Three-index conditions on a few orbitals: H₂SiSiH⁻, (8e, 8o)

The model geometry is planar Cs, with these bond lengths in Å: Si1–Si2 2.19; Si1–H1 1.55; Si2–H2 1.52; Si2–H3 1.51. Angles: H2–Si2–Si1 131°, H3–Si2–Si1 125°, H1–Si1–Si2 89°. Dihedral: H2–Si2–Si1–H1 0°. H is the Coulomb Hamiltonian of 8 electrons in the 8 natural orbitals of a ¹A′ CASSCF/cc-pVDZ solution, with 12 inner orbitals (10 a′, 2 a″) kept full. This finite model is defined by its integrals in double precision, and its lower bounds say nothing about the continuum.

Orbitals (Cs labels; main atomic weights):
1 (a′): σ(Si2–H2, Si2–H3); H3 1s 33%, Si2 3p 25%, Si2 3s 21%
2 (a′): σ(Si1–H1, Si2–H2); Si2 3p 26%, H1 1s 25%, H2 1s 22%
3 (a′): σ(Si1–H1, Si2–H3); H1 1s 29%, Si1 3p 21%, H3 1s 19%
4 (a″): π(Si1–Si2); Si2 3p 58%, Si1 3p 41%
5 (a″): π*(Si1–Si2); Si1 3p 56%, Si2 3p 42%
6 (a′): σ*(Si2–H2, Si2–H3); Si2 3s 29%, H3 1s 24%, H2 1s 19%
7 (a′): σ*(Si1–H1); H1 1s 33%, Si1 3p 31%, Si2 3p 12%
8 (a′): σ*(Si2–H2, Si2–H3); Si2 3p 43%, H3 1s 15%, Si1 3p 14%, non-valence 10%

The determinant Φ with occupations |22220000⟩ lies at −579.5450 hartree. E is H's lowest singlet eigenvalue, in millihartree (mEh) from there, and −E will be called the correlation energy. On which orbitals must T1 and T2′ be imposed to mend the DQG lower bound?

Energy bounds are rounded outwards (lower ones down, upper ones up). The gaps and percentages that follow come from the printed numbers.

⟨H⟩ is linear in the one- and two-electron density matrices (the moments), so its minimum under conditions that every state obeys is a lower bound, here certified in interval arithmetic. The minimizing moments are called the optimum. With annihilators a, occupations n = a†a and their total N, ⟨B†B⟩ ≥ 0 for any linear combination B of monomials aa (D), a†a† (Q) or a†a (G). For aaa (T1) or a†aa (T2), the three-electron terms cancel in ⟨B†B + BB†⟩ ≥ 0. T2′ is ⟨B†B + CC†⟩ ≥ 0, where C is of type a†aa and B adds single annihilators to it. The moments are spin-invariant, and obey the sum rules ⟨X(N − 8)⟩ = ⟨XS_z⟩ = 0 for X = 1 or a†a.

Full CI (924 ¹A′ functions) gives a state Ψ with the leading weights |22220000⟩ 0.912, |22202000⟩ 0.053, |12120101⟩ 0.0035, |22020020⟩ 0.0030, |02220200⟩ 0.0026, |20220020⟩ 0.0025 and occupations 1.981, 1.978, 1.973, 1.887, 0.113, 0.027, 0.025, 0.015. Ψ proves E ≤ −61.9284 and is numerically exact, so a lower bound's gap to that is its own slack. DQG gives E ≥ −67.95 in 0.2 s, a gap of 6.0216 mEh, or 9.7% of the correlation energy.

Restricted to k orbitals, T1 and T2′ are matrices with one row for each operator, or k(2k² − k + 1) spin-adapted rows. The DQG optimum, with (uncertified) occupations 1.976, 1.976, 1.973, 1.880, 0.122, 0.027, 0.028, 0.019, violates them by over 10⁻⁵ on 2 of the 28 pairs, 37 of the 56 triples and 68 of the 70 quadruples of orbitals. An eigenvalue is the least value of a condition's mean square over B with coefficients of norm 1. Each line below adds the conditions on one of the most violated sets to DQG, or on all sets of a size at once, as separate matrices.
orbitals | rows | lowest eigenvalue | E ≥ | DQG gap closed
{4,8} | 14 | −0.00099 | −67.95 | 0%
{2,5} | 14 | −0.00071 | −67.95 | 0%
{1,4,8} | 48 | −0.0026 | −67.91 | 0.7%
{1,4,5} | 48 | −0.0024 | −67.57 | 6.3%
{3,4,8} | 48 | −0.0020 | −67.94 | 0.2%
{1,4,5,6} | 116 | −0.0059 | −67.17 | 13%
{3,4,5,7} | 116 | −0.0054 | −67.80 | 2.5%
{2,3,7,8} | 116 | −0.0044 | −67.84 | 1.8%
{2,4,5,8} | 116 | −0.0040 | −67.86 | 1.5%
all pairs | 392 | – | −67.95 | 0%
all triples | 2688 | – | −67.33 | 10%
all quadruples | 8120 | – | −66.14 | 30%

Now grow the best of those quadruples, 1 [σ(Si2–H2, Si2–H3)], 4 [π(Si1–Si2)], 5 [π*(Si1–Si2)] and 6 [σ*(Si2–H2, Si2–H3)], by adding each time the orbital that exposes the lowest eigenvalue. The DQG optimum violates T1 on the set. For B = a₅↑a₄↑a₁↑ (braces are anticommutators), {B†, B} = n₁↑n₄↑n₅↑ + (1−n₁↑)(1−n₄↑)(1−n₅↑) = 1 − n₁↑ − n₄↑ − n₅↑ + n₁↑n₄↑ + n₁↑n₅↑ + n₄↑n₅↑ has the rounded mean 0.000 in Ψ, but −0.002 in that optimum.
The DQG optimum violates T2′ on the set. Take B₁ = a†₁↓a₄↓a₄↑ and B₂ = a†₆↑a₅↑a₄↑.
rounded mean of | Ψ | DQG
{B₁†, B₁} = (1−n₁↓)n₄↑n₄↓ + n₁↓(1−n₄↑)(1−n₄↓) = n₁↓ − n₁↓n₄↑ − n₁↓n₄↓ + n₄↑n₄↓ | 0.0625 | 0.0595
{B₂†, B₂} = n₄↑n₅↑(1−n₆↑) + (1−n₄↑)(1−n₅↑)n₆↑ | 0.0017 | 0.0009
{B₁†, B₂} = [n₄↑ + (1−n₄↑)]a†₄↓a†₆↑a₅↑a₁↓ = a†₄↓a†₆↑a₅↑a₁↓ | 0.0070 | 0.0123
In the last column the cross term's size exceeds the Cauchy–Schwarz limit √(0.0595×0.0009) = 0.0073. For B = B₁ − 4B₂, ⟨B†B + BB†⟩ = 0.0595 + 16×0.0009 − 8×0.0123 = −0.0245, against 0.0337 in Ψ. With 116 rows on {1,4,5,6} (0.2 s), E ≥ −67.17: 13% of the DQG gap is closed.

Adding orbital 2, 3, 7 or 8 would expose an eigenvalue of −0.0035, −0.0017, −0.0047 or −0.0041, so 7 [σ*(Si1–H1)] is next. The previous optimum violates T1 on the enlarged set. Take B₁ = a₄↑a₁↓a₁↑, B₂ = a₇↓a₇↑a₄↑ and B₃ = a₅↓a₅↑a₄↑.
rounded mean of | Ψ | optimum
{B₁†, B₁} = n₁↑n₁↓n₄↑ + (1−n₁↑)(1−n₁↓)(1−n₄↑) = 1 − n₁↑ − n₁↓ − n₄↑ + n₁↑n₁↓ + n₁↑n₄↑ + n₁↓n₄↑ | 0.9309 | 0.9316
{B₂†, B₂} = n₄↑n₇↑n₇↓ + (1−n₄↑)(1−n₇↑)(1−n₇↓) | 0.0637 | 0.0607
{B₃†, B₃} = n₄↑n₅↑n₅↓ + (1−n₄↑)(1−n₅↑)(1−n₅↓) | 0.0003 | 0.0015
{B₁†, B₂} = [n₄↑ + (1−n₄↑)]a†₁↑a†₁↓a₇↓a₇↑ = a†₁↑a†₁↓a₇↓a₇↑ | −0.0078 | −0.0027
{B₁†, B₃} = [n₄↑ + (1−n₄↑)]a†₁↑a†₁↓a₅↓a₅↑ = a†₁↑a†₁↓a₅↓a₅↑ | −0.0130 | −0.0358
{B₂†, B₃} = [n₄↑ + (1−n₄↑)]a†₇↑a†₇↓a₅↓a₅↑ = a†₇↑a†₇↓a₅↓a₅↑ | 0.0016 | 0.0107
For B = B₁ − 3B₂ + 16B₃, the last column gives ⟨B†B + BB†⟩ = 0.9316 + 9×0.0607 + 256×0.0015 + 6×0.0027 − 32×0.0358 − 96×0.0107 = −0.2947, against 1.0582 in Ψ.
The previous optimum violates T2′ on the enlarged set. Take B₁ = a†₇↓a₆↑a₄↑, B₂ = a†₆↓a₇↑a₄↑ and B₃ = a†₇↓a₇↑a₄↑.
rounded mean of | Ψ | optimum
{B₁†, B₁} = n₄↑n₆↑(1−n₇↓) + (1−n₄↑)(1−n₆↑)n₇↓ = n₇↓ + n₄↑n₆↑ − n₄↑n₇↓ − n₆↑n₇↓ | 0.01078 | 0.00820
{B₂†, B₂} = n₄↑(1−n₆↓)n₇↑ + (1−n₄↑)n₆↓(1−n₇↑) | 0.01069 | 0.00592
{B₃†, B₃} = n₄↑n₇↑(1−n₇↓) + (1−n₄↑)(1−n₇↑)n₇↓ | 0.00354 | 0.00142
{B₁†, B₂} = −[n₄↑ + (1−n₄↑)]a†₆↑a†₆↓a₇↓a₇↑ = −a†₆↑a†₆↓a₇↓a₇↑ | −0.00214 | −0.00179
{B₁†, B₃} = [n₄↑(1−n₇↓) − (1−n₄↑)n₇↓]a†₆↑a₇↑ = (n₄↑ − n₇↓)a†₆↑a₇↑ | −0.00146 | −0.00237
{B₂†, B₃} = −[n₄↑n₇↑ − (1−n₄↑)(1−n₇↑)]a†₇↓a₆↓ = (1 − n₄↑ − n₇↑)a†₇↓a₆↓ | −0.00164 | −0.00212
For B = B₁ + B₂ + 2B₃, the last column gives ⟨B†B + BB†⟩ = 0.00820 + 0.00592 + 4×0.00142 − 2×0.00179 − 4×0.00237 − 4×0.00212 = −0.00174, against 0.01895 in Ψ. With 230 rows on {1,4,5,6,7} (0.4 s), E ≥ −66.76: 20% of the DQG gap is closed.

Adding orbital 2, 3 or 8 would expose an eigenvalue of −0.0038, −0.0059 or −0.0057, so 3 [σ(Si1–H1, Si2–H3)] is next. The previous optimum violates T1 on the enlarged set. Take B₁ = a₇↑a₃↑a₁↑ and B₂ = a₅↑a₄↑a₁↑.
rounded mean of | Ψ | optimum
{B₁†, B₁} = n₁↑n₃↑n₇↑ + (1−n₁↑)(1−n₃↑)(1−n₇↑) = 1 − n₁↑ − n₃↑ − n₇↑ + n₁↑n₃↑ + n₁↑n₇↑ + n₃↑n₇↑ | 0.00581 | 0.00503
{B₂†, B₂} = n₁↑n₄↑n₅↑ + (1−n₁↑)(1−n₄↑)(1−n₅↑) | 0.00038 | 0.00002
{B₁†, B₂} = [n₁↑ + (1−n₁↑)]a†₃↑a†₇↑a₅↑a₄↑ = a†₃↑a†₇↑a₅↑a₄↑ | −0.00012 | 0.00100
In the last column the cross term's size exceeds the Cauchy–Schwarz limit √(0.00503×0.00002) = 0.00032. For B = B₁ − 4B₂, ⟨B†B + BB†⟩ = 0.00503 + 16×0.00002 − 8×0.00100 = −0.00265, against 0.01285 in Ψ.
The previous optimum violates T2′ on the enlarged set. Take B₁ = a†₅↓a₄↑a₃↑, B₂ = a†₄↓a₅↑a₃↑, B₃ = a†₃↓a₇↑a₃↑ and B₄ = a†₃↓a₅↑a₄↑.
rounded mean of | Ψ | optimum
{B₁†, B₁} = n₃↑n₄↑(1−n₅↓) + (1−n₃↑)(1−n₄↑)n₅↓ = n₅↓ + n₃↑n₄↑ − n₃↑n₅↓ − n₄↑n₅↓ | 0.93097 | 0.93044
{B₂†, B₂} = n₃↑(1−n₄↓)n₅↑ + (1−n₃↑)n₄↓(1−n₅↑) | 0.06701 | 0.05941
{B₃†, B₃} = n₃↑(1−n₃↓)n₇↑ + (1−n₃↑)n₃↓(1−n₇↑) | 0.00759 | 0.00580
{B₄†, B₄} = (1−n₃↓)n₄↑n₅↑ + n₃↓(1−n₄↑)(1−n₅↑) | 0.00081 | 0.00185
{B₁†, B₂} = −[n₃↑ + (1−n₃↑)]a†₄↑a†₄↓a₅↓a₅↑ = −a†₄↑a†₄↓a₅↓a₅↑ | 0.22724 | 0.22378
{B₁†, B₃} = −[n₃↑ + (1−n₃↑)]a†₃↓a†₄↑a₇↑a₅↓ = −a†₃↓a†₄↑a₇↑a₅↓ | 0.01292 | 0.01786
{B₁†, B₄} = [n₄↑ + (1−n₄↑)]a†₃↑a†₃↓a₅↓a₅↑ = a†₃↑a†₃↓a₅↓a₅↑ | −0.00322 | −0.01148
{B₂†, B₃} = −[n₃↑ + (1−n₃↑)]a†₃↓a†₅↑a₇↑a₄↓ = −a†₃↓a†₅↑a₇↑a₄↓ | 0.00454 | 0.00724
{B₂†, B₄} = −[n₅↑ + (1−n₅↑)]a†₃↑a†₃↓a₄↓a₄↑ = −a†₃↑a†₃↓a₄↓a₄↑ | −0.00127 | −0.00491
{B₃†, B₄} = [(1−n₃↓) + n₃↓]a†₃↑a†₇↑a₅↑a₄↑ = a†₃↑a†₇↑a₅↑a₄↑ | −0.00012 | 0.00100
For B = B₁ − 5B₂ + 4B₃ − 8B₄, the last column gives ⟨B†B + BB†⟩ = 0.93044 + 25×0.05941 + 16×0.00580 + 64×0.00185 − 10×0.22378 + 8×0.01786 + 16×0.01148 − 40×0.00724 − 80×0.00491 − 64×0.00100 = −0.03075, against 0.38646 in Ψ. With 402 rows on {1,3,4,5,6,7} (0.6 s), E ≥ −66.47: 25% of the DQG gap is closed.

Adding orbital 2 or 8 would expose an eigenvalue of −0.0057 or −0.0074, so 8 [σ*(Si2–H2, Si2–H3)] is next. With 644 rows on {1,3,4,5,6,7,8} (1.4 s), E ≥ −64.68: 54% of the DQG gap is closed.

Orbital 2 [σ(Si1–H1, Si2–H2)] comes last. With 968 rows on {1,2,3,4,5,6,7,8} (4.1 s), E ≥ −61.9811: 99.1% of the DQG gap is closed, and 0.0527 mEh (0.085% of the correlation energy) is left.

Leaving one orbital out loses part of the full gain, from DQG to T1 and T2′ on all orbitals:
orbital | occupation in Ψ | E ≥ | share of the full gain lost
1 [σ(Si2–H2, Si2–H3)] | 1.981 | −65.15 | 53%
2 [σ(Si1–H1, Si2–H2)] | 1.978 | −64.68 | 45%
3 [σ(Si1–H1, Si2–H3)] | 1.973 | −64.59 | 44%
4 [π(Si1–Si2)] | 1.887 | −64.41 | 41%
5 [π*(Si1–Si2)] | 0.113 | −64.41 | 41%
6 [σ*(Si2–H2, Si2–H3)] | 0.027 | −65.19 | 54%
7 [σ*(Si1–H1)] | 0.025 | −64.22 | 38%
8 [σ*(Si2–H2, Si2–H3)] | 0.015 | −64.92 | 49%

So 7 of the 8 orbitals, with 67% of the rows, bring 55% of what all 8 gain.